Exactly solvable pieces for the spin-1/2 Heisenberg model on the triangle-decorated hyperhoneycomb lattice, J = (1, 1, 1, 1)

Spins 1/2 sit on the infinite hyperhoneycomb lattice with an extra site joined to both ends of every bond. Its 3D cell has ten sites (A1 to A4, B1, B2, C1 to C4), and A4(0,0,1) is A4 shifted by (0,0,1) cells. Each cell's 18 bonds form four symmetry classes:
class 1, J₁ = 1: A1–A4(0,0,1), A2–A3 (original bonds, making dimers)
class 2, J₂ = 1: A1–B1, A2–B2, A3–B2, A4–B1(0,0,−1) (making three-site paths)
class 3, J₃ = 1: A1–A2, A1–A2(0,1,0), A3–A4, A3–A4(1,0,0) (original bonds, making chains)
class 4, J₄ = 1: A1–C1, A1–C2, A2–C1, A2–C2(0,−1,0), A3–C3(1,0,0), A3–C4, A4–C3, A4–C4 (making chains)
H = Σ J Sᵢ·Sⱼ counts each bond once, with ħ = 1. Bound the ground-state energy per site, e.

Let cₖ be the mean of ⟨S·S⟩ over class k. The classes have 1/5, 2/5, 2/5 and 4/5 bonds per site, so e = (1/5)c₁ + (2/5)c₂ + (2/5)c₃ + (4/5)c₄. An operator inequality on a small piece, averaged over its symmetry copies, constrains c₁, c₂, c₃ and c₄ in any state. Minimizing e under such constraints gives a lower bound. A piece's sites are numbered as listed, and a sum of spins shares its letter with its quantum number.

Single bonds allow −3/4 ≤ c₁, c₂, c₃, c₄ ≤ 1/4, so e ≥ −27/20, with the optimum c = (−3/4, −3/4, −3/4, −3/4).

Stars.
(a) On the four-arm star {A1, B1, C1, C2, A4(0,0,1)}, K = S₂+S₃+S₄+S₅ and T = S₁+K give S₁·K = (1/2)T(T+1) − (1/2)K(K+1) − 3/8, with minimum −3/2 at (K, T) = (2, 3/2) (next −1 at (1, 1/2), then 0 at (0, 1/2)). Its bonds 1–5 (class 1), 1–2 (class 2) and 1–3, 1–4 (class 4) give c₁ + c₂ + 2c₄ ≥ −3/2, which the last optimum's −3 violates.
(b) On the five-arm star {A1, A2, B1, C1, C2, A2(0,1,0)}, K = S₂+…+S₆ and T = S₁+K give S₁·K = (1/2)T(T+1) − (1/2)K(K+1) − 3/8, with minimum −7/4 at (K, T) = (5/2, 2) (next −5/4 at (3/2, 1), then −3/4 at (1/2, 0)). Its bonds 1–3 (class 2), 1–2, 1–6 (class 3) and 1–4, 1–5 (class 4) give c₂ + 2c₃ + 2c₄ ≥ −7/4, which the last optimum's −15/4 violates.
By (a) and (b), e = (1/5)(c₁ + c₂ + 2c₄) + (1/5)(c₂ + 2c₃ + 2c₄) ≥ −3/10 − 7/20 = −13/20, now at c = (−1/4, −1/2, −1/4, −3/8).

Simplices.
(c) On the triangle {A1, B1, A4(0,0,1)}, T = S₁+S₂+S₃ gives S₁·S₂ + S₁·S₃ + S₂·S₃ = (1/2)T(T+1) − 9/8, with minimum −3/4 at T = 1/2 (next 3/4 at 3/2). Its bonds 1–3 (class 1) and 1–2, 2–3 (class 2) give c₁ + 2c₂ ≥ −3/4, which the last optimum's −5/4 violates.
(d) The triangle {A1, A2, C1} has the levels of (c). Its bonds 1–2 (class 3) and 1–3, 2–3 (class 4) give c₃ + 2c₄ ≥ −3/4, which the last optimum's −1 violates.
By (c) and (d), e = (1/5)(c₁ + 2c₂) + (2/5)(c₃ + 2c₄) ≥ −3/20 − 3/10 = −9/20, now at c = (1/4, −1/2, −3/8, −3/16).

Pieces with weighted inner bonds gain nothing, as c = (1/12, −5/12, 1/12, −5/12) has the same energy and satisfies the earlier ones and all 48 inequalities kept for these pieces, which aren't listed here.

Trial states give upper bounds.
Point the spins in a plane, with A1 at 0°, A2 at 120°, A3 at 0°, A4 at 240°, B1 at 120°, B2 at 240°, C1 at 240°, C2 at 240°, C3 at 120°, C4 at 120° in every cell. Then c₁ = (1/4)cos 120°, c₂ = (1/4)cos 120°, c₃ = (1/4)cos 120° and c₄ = (1/4)cos 120°, so e ≤ −9/40 = −0.225.
Or isolate the two-arm stars {A1, B1, C2} and {A2, B2, C1} and the bonds {A3, C4} and {A4, C3}, repeated in every cell. Rotation-averaged ground states make all other bonds vanish. On {A1, B1, C2}, K = S₂+S₃ and T = S₁+K give S₁·K = (1/2)T(T+1) − (1/2)K(K+1) − 3/8, with minimum −1 at (K, T) = (1, 1/2). So e ≤ (−2 × 1 − 2 × 3/4)/10 = −7/20 = −0.35.

Each row keeps the pieces above it, except in the last column. Gaps run from the exact fractions above to the −7/20 of the product of pieces, relative to its magnitude.
pieces added | inequalities kept for these pieces (the strongest for each left side) | e ≥ | gap | e ≥ from these and single bonds
single bonds | 8 | −1.3500 | 286% | −1.3500
stars | 29 | −0.6500 | 86% | −0.6500
simplices | 2 | −0.4500 | 29% | −0.4500
pieces with weighted inner bonds | 48 | −0.4500 | 29% | −0.4500
The last column also rests on:
  2c₃ + 4c₄ ≥ −3/2, from weights 1 (1–2, 1–3, 1–4, 1–5, 2–3, 4–5) on the bow tie {A1, A2, C1, C2, A2(0,1,0)}
  c₁ + 2c₂ + c₃ + 2c₄ ≥ −3/2, from weights 1 (1–2, 1–3, 1–4, 1–5, 2–3, 4–5) on the bow tie {A1, A2, C1, B1, A4(0,0,1)}
  for pieces with weighted inner bonds, e = (1/10)(2c₃ + 4c₄) + (1/5)(c₁ + 2c₂ + c₃ + 2c₄) ≥ −3/20 − 3/10 = −9/20
Of the inequalities kept in all rows together, 73 aren't printed above, as no bound in the table needs them.

So −0.4500 ≤ e ≤ −0.3500. With e ≤ −7/20, single bonds and the lettered inequalities force c₂ ≥ −0.500; −0.500 ≤ c₄ ≤ 0.125.

Varying J₄ alone also uses:
  c₂ + 2c₃ ≥ −5/4, from equal weights on the three-arm star {A1, A2, B1, A2(0,1,0)}
  c₂ + 2c₄ ≥ −5/4, from equal weights on the three-arm star {A1, B1, C1, C2}
  2c₁ + 3c₂ + 4c₃ ≥ −11/4, from weights 2 (1–2, 1–3, 1–4, 1–5) and 1 (4–5) on the 5-site piece {A1, A2, A2(0,1,0), B1, A4(0,0,1)}
  2c₁ + 3c₂ + 4c₄ ≥ −11/4, from weights 2 (1–2, 1–3, 1–4, 1–5) and 1 (4–5) on the 5-site piece {A1, C1, C2, B1, A4(0,0,1)}
  2c₂ + 4c₃ + 6c₄ ≥ −3, from weights 2 (1–2, 1–3, 1–4, 1–5, 1–6) and 1 (3–4, 5–6) on the 6-site piece {A1, B1, A2, C1, C2, A2(0,1,0)}
  2c₁ + 3c₂ + 4c₃ + 6c₄ ≥ −13/4, from weights 2 (1–2, 1–3, 1–4, 1–5, 1–6, 1–7) and 1 (2–3, 4–5, 6–7) on the three-triangle windmill {A1, A2, C1, B1, A4(0,0,1), C2, A2(0,1,0)}
The bound is then a broken line:
J₄ | optimal c | e ≥
0 to 3/4 | (1/12, −5/12, −5/12, −1/12) | −19/60 − (1/15)J₄
3/4 to 7/4 | (1/12, −5/12, 1/12, −5/12) | −7/60 − (1/3)J₄
7/4 to 2 | (0, −1/4, 1/4, −1/2) | −(2/5)J₄